Density-matrix bounds for CN₂O₃ (SMILES O=C=N[N+](=O)[O-]) as the C–O1 bond stretches, (6e, 6o)

The model geometry is planar Cs, with these bond lengths in Å: C–O1 1.14; C–N1 1.20; N1–N2 1.38; N2–O2 1.18; N2–O3 1.19. Angles: O1–C–N1 180°, C–N1–N2 150°, O2–N2–N1 116°, O3–N2–N1 115°. Dihedral: C–N1–N2–O2 180°. From there C–O1 is set to r = 1, 1.14, 1.4, 1.7, 1.9 and 2.3 Å, the pieces moving rigidly. At each point H is the Coulomb Hamiltonian of 6 electrons in the 6 natural orbitals of a ¹A′ CASSCF/6-31G solution, with 19 inner orbitals (16 a′, 3 a″) kept full. This finite model is defined by its integrals in double precision, and its lower bounds say nothing about the continuum.

Orbitals at 1.14 Å (Cs labels; main atomic weights):
1 (a′): σ(C–O1); O1 2p 65%, C 2p 19%
2 (a″): π(C–O1); O1 2p 77%, C 2p 16%
3 (a′): in-plane π(C–O1); O1 2p 76%, C 2p 17%
4 (a′): in-plane π*(C–O1, C–N1); C 2p 51%, O1 2p 20%, non-valence 15%
5 (a″): π*(C–O1, C–N1); C 2p 51%, O1 2p 19%, non-valence 16%
6 (a′): σ*(C–O1); C 2s 37%, O1 2p 21%, C 2p 14%, non-valence 14%

E(r) is H's lowest singlet eigenvalue, in millihartree (mEh) from −370.930 hartree. The correlation energy will mean its depth below the restricted Hartree–Fock solution of H that is reached from Φ, the closed-shell determinant of these orbitals with most weight in that state. How do the lower bounds hold up along this path, and do MP2 or coupled cluster fall below them?

Energy bounds are rounded outwards (lower ones down, upper ones up), and MP2, CCSD and CCSD(T) energies towards E. The bounds' gaps, and the percentages that follow, come from the printed numbers.

⟨H⟩ is linear in the one- and two-electron density matrices (the moments), so its minimum under conditions that every state obeys is a lower bound, here certified in interval arithmetic. The minimizing moments are called the optimum. With annihilators a, occupations n = a†a and their total N, ⟨B†B⟩ ≥ 0 for any linear combination B of monomials aa (D), a†a† (Q) or a†a (G). For aaa (T1) or a†aa (T2), the three-electron terms cancel in ⟨B†B + BB†⟩ ≥ 0. The moments are spin-invariant, and obey the sum rules ⟨X(N − 6)⟩ = ⟨XS_z⟩ = 0 for X = 1 or a†a.

Full CI gives the trial state Ψ (¹A′), which is numerically exact, so the gaps below are the lower bounds' own slack.
r | natural occupations | weight of Φ | correlation energy | E ≤
1 Å | 1.99 1.97 1.97 0.03 0.03 0.01 | 0.96 | 105 | −33.336
1.14 Å | 1.98 1.96 1.96 0.04 0.04 0.02 | 0.95 | 121 | −121.892
1.4 Å | 1.96 1.95 1.95 0.05 0.05 0.05 | 0.93 | 140 | −77.732
1.7 Å | 1.95 1.94 1.92 0.09 0.06 0.05 | 0.91 | 127 | 29.071
1.9 Å | 1.96 1.95 1.93 0.09 0.04 0.03 | 0.92 | 96.2 | 85.916
2.3 Å | 2.00 1.86 1.86 0.26 0.01 0.01 | 0.86 | 61.7 | 125.104

Lower bounds, with each gap as a share of the correlation energy:
r | DQ | DQG | DQG+T1 | DQG+T1+T2
1 Å | −531 (474%) | −35.54 (2.1%) | −35.076 (1.7%) | −33.675 (0.32%)
1.14 Å | −743 (513%) | −125.02 (2.6%) | −124.40 (2.1%) | −122.407 (0.43%)
1.4 Å | −902 (589%) | −83.32 (4.0%) | −82.15 (3.2%) | −78.726 (0.71%)
1.7 Å | −895 (728%) | 19.93 (7.2%) | 23.37 (4.5%) | 27.681 (1.1%)
1.9 Å | −685 (801%) | 77.01 (9.3%) | 82.03 (4.0%) | 85.089 (0.86%)
2.3 Å | −157 (457%) | 122.66 (4.0%) | 123.225 (3.0%) | 124.907 (0.32%)
mean seconds | 0.02 | 0.05 | 0.09 | 0.4

Next is the DQG optimum, uncertified. An eigenvalue is the least value of a condition's mean square over B with coefficients of norm 1 (– if above −10⁻⁵).
r | DQG gap | largest difference from Ψ's occupations | T1 eigenvalue | T2 eigenvalue | gap closed by T1
1 Å | 2.204 | 0.0020 | −0.00087 | −0.0012 | 21%
1.14 Å | 3.128 | 0.0032 | −0.0018 | −0.0026 | 20%
1.4 Å | 5.588 | 0.0062 | −0.0067 | −0.0090 | 21%
1.7 Å | 9.141 | 0.015 | −0.012 | −0.015 | 38%
1.9 Å | 8.906 | 0.019 | −0.011 | −0.014 | 56%
2.3 Å | 2.444 | 0.029 | −0.0032 | −0.0043 | 23%

At 1.14 Å, Ψ has the leading weights |222000⟩ 0.951, |211110⟩ 0.013, |220200⟩ 0.0091 (digits are occupations of that point's natural orbitals, in order). The DQG optimum violates T1, for example on orbitals 1 [σ(C–O1)], 2 [π(C–O1)], 5 [π*(C–O1, C–N1)] and 6 [σ*(C–O1)]. Take B₁ = a₆↓a₅↑a₁↑ and B₂ = a₅↓a₅↑a₂↑ (braces are anticommutators).
rounded mean of | Ψ | DQG
{B₁†, B₁} = n₁↑n₅↑n₆↓ + (1−n₁↑)(1−n₅↑)(1−n₆↓) = 1 − n₁↑ − n₅↑ − n₆↓ + n₁↑n₅↑ + n₁↑n₆↓ + n₅↑n₆↓ | 0.0078 | 0.0076
{B₂†, B₂} = n₂↑n₅↑n₅↓ + (1−n₂↑)(1−n₅↑)(1−n₅↓) | 0.0005 | −0.0002
{B₁†, B₂} = [n₅↑ + (1−n₅↑)]a†₁↑a†₆↓a₅↓a₂↑ = a†₁↑a†₆↓a₅↓a₂↑ | 0.0011 | 0.0022
The last column's −0.0002 for B₂ is already impossible, and the cross term makes it worse. For B = B₁ − 3B₂, ⟨B†B + BB†⟩ = 0.0076 − 9×0.0002 − 6×0.0022 = −0.0074, against 0.0057 in Ψ. Alone, this 2×2 block gains next to nothing.

That optimum also violates T2, for example on orbitals 1 [σ(C–O1)], 3 [in-plane π(C–O1)], 4 [in-plane π*(C–O1, C–N1)] and 6 [σ*(C–O1)]. Take B₁ = a†₆↓a₆↑a₃↑ and B₂ = a†₄↓a₆↑a₁↑.
rounded mean of | Ψ | DQG
{B₁†, B₁} = n₃↑n₆↑(1−n₆↓) + (1−n₃↑)(1−n₆↑)n₆↓ = n₆↓ + n₃↑n₆↑ − n₃↑n₆↓ − n₆↑n₆↓ | 0.0080 | 0.0078
{B₂†, B₂} = n₁↑(1−n₄↓)n₆↑ + (1−n₁↑)n₄↓(1−n₆↑) | 0.0007 | 0.0002
{B₁†, B₂} = −[n₆↑ + (1−n₆↑)]a†₃↑a†₄↓a₆↓a₁↑ = −a†₃↑a†₄↓a₆↓a₁↑ | −0.0011 | −0.0022
In the last column the cross term's size exceeds the Cauchy–Schwarz limit √(0.0078×0.0002) = 0.0012. For B = B₁ + 3B₂, ⟨B†B + BB†⟩ = 0.0078 + 9×0.0002 − 6×0.0022 = −0.0036, against 0.0077 in Ψ. Alone, this 2×2 block gains next to nothing.

At 1.7 Å, where the DQG gap is largest in mEh, Ψ has the leading weights |222000⟩ 0.910, |220200⟩ 0.018, |211110⟩ 0.017. The DQG optimum violates T1, for example on orbitals 1 [O1 2pπ], 2 [in-plane π(C–O1)], 3 [σ(C–O1)], 4 [σ*(C–O1)], 5 [in-plane π*(C–O1, C–N1)] and 6 [π*(C–O1, C–N1)]. Take B₁ = a₅↑a₁↓a₁↑, B₂ = a₄↓a₃↑a₂↑ and B₃ = a₆↓a₂↑a₁↑, with {B₁†, B₂} = 0.
rounded mean of | Ψ | DQG
{B₁†, B₁} = n₁↑n₁↓n₅↑ + (1−n₁↑)(1−n₁↓)(1−n₅↑) = 1 − n₁↑ − n₁↓ − n₅↑ + n₁↑n₁↓ + n₁↑n₅↑ + n₁↓n₅↑ | 0.0289 | 0.0345
{B₂†, B₂} = n₂↑n₃↑n₄↓ + (1−n₂↑)(1−n₃↑)(1−n₄↓) | 0.0139 | 0.0126
{B₃†, B₃} = n₁↑n₂↑n₆↓ + (1−n₁↑)(1−n₂↑)(1−n₆↓) | 0.0127 | 0.0092
{B₁†, B₃} = [n₁↑ + (1−n₁↑)]a†₁↓a†₅↑a₆↓a₂↑ = a†₁↓a†₅↑a₆↓a₂↑ | −0.0161 | −0.0180
{B₂†, B₃} = −[n₂↑ + (1−n₂↑)]a†₃↑a†₄↓a₆↓a₁↑ = −a†₃↑a†₄↓a₆↓a₁↑ | 0.0048 | 0.0075
For B = B₁ − B₂ + 2B₃, the last column gives ⟨B†B + BB†⟩ = 0.0345 + 0.0126 + 4×0.0092 − 4×0.0180 − 4×0.0075 = −0.0181, against 0.0100 in Ψ. Alone, this 3×3 block gives E ≥ 20.04, closing 1.2% of the gap.

That optimum also violates T2, for example on orbitals 2 [in-plane π(C–O1)], 3 [σ(C–O1)], 4 [σ*(C–O1)] and 5 [in-plane π*(C–O1, C–N1)]. Take B₁ = a†₄↓a₅↑a₃↑ and B₂ = a†₃↓a₃↑a₂↑.
rounded mean of | Ψ | DQG
{B₁†, B₁} = n₃↑(1−n₄↓)n₅↑ + (1−n₃↑)n₄↓(1−n₅↑) = n₄↓ − n₃↑n₄↓ + n₃↑n₅↑ − n₄↓n₅↑ | 0.0361 | 0.0425
{B₂†, B₂} = n₂↑n₃↑(1−n₃↓) + (1−n₂↑)(1−n₃↑)n₃↓ | 0.0125 | 0.0077
{B₁†, B₂} = −[n₃↑ + (1−n₃↑)]a†₃↓a†₅↑a₄↓a₂↑ = −a†₃↓a†₅↑a₄↓a₂↑ | 0.0171 | 0.0213
In the last column the cross term's size exceeds the Cauchy–Schwarz limit √(0.0425×0.0077) = 0.0181. For B = B₁ − 2B₂, ⟨B†B + BB†⟩ = 0.0425 + 4×0.0077 − 4×0.0213 = −0.0119, against 0.0177 in Ψ. Alone, this 2×2 block gives E ≥ 20.00, closing 0.8% of the gap.

At 2.3 Å, Ψ has the leading weights |222000⟩ 0.856, |220200⟩ 0.065, |202200⟩ 0.065. The DQG optimum violates T2, for example on orbitals 2 [O1 2p] and 5, 6 [outer O1 p]. For B = a†₆↑a₅↑a₂↑, {B†, B} = n₂↑n₅↑(1−n₆↑) + (1−n₂↑)(1−n₅↑)n₆↑ = n₆↑ + n₂↑n₅↑ − n₂↑n₆↑ − n₅↑n₆↑ has the mean 0.0005 in Ψ, but −0.0008 in that optimum. Alone, this inequality gains next to nothing.

MP2, CCSD (iterated from the CISD amplitudes) and CCSD(T) are floating-point values for the same H, on the restricted Hartree–Fock solution that Φ relaxes to. A value below a lower bound is marked with the first rung that shows it. A – means that the method was not run, the reference being too poor, or did not converge. Unmarked values lie above E.
r | HOMO–LUMO gap (hartree) | MP2 | CCSD | CCSD(T)
1 Å | 1.17 | −32.95 | −32.25 | −32.79
1.14 Å | 1.01 | −124.8 < DQG+T1 | −119.98 | −121.06
1.4 Å | 0.83 | −81.1 < DQG+T1+T2 | −73.7 | −76.63
1.7 Å | 0.74 | 51.7 | 34.5 | 29.49
1.9 Å | 0.69 | 110.6 | 90.4 | 86.55
2.3 Å | 0.63 | 149.5 | – | –
MP2 is below this H's exact energy at 1.14 Å and 1.4 Å, at 1.14 Å by at least −122.407 − (−124.8) = 2.393 mEh (2.0% of the correlation energy).

One point's lower bound and another's upper bound enclose E(2.3 Å) − E(1.14 Å), which the trial energies put at 246.996.
conditions | at least | at most | width over that
DQG | 122.66 − (−121.892) = 244.552 | 125.104 − (−125.02) = 250.124 | 2.3%
DQG+T1 | 123.225 − (−121.892) = 245.117 | 125.104 − (−124.40) = 249.504 | 1.8%
DQG+T1+T2 | 124.907 − (−121.892) = 246.799 | 125.104 − (−122.407) = 247.511 | 0.29%
DQG proves that 1.14 Å is the lowest of these points in this orbital space, whereas DQ cannot rule out 1 Å, 1.4 Å, 1.7 Å, 1.9 Å or 2.3 Å.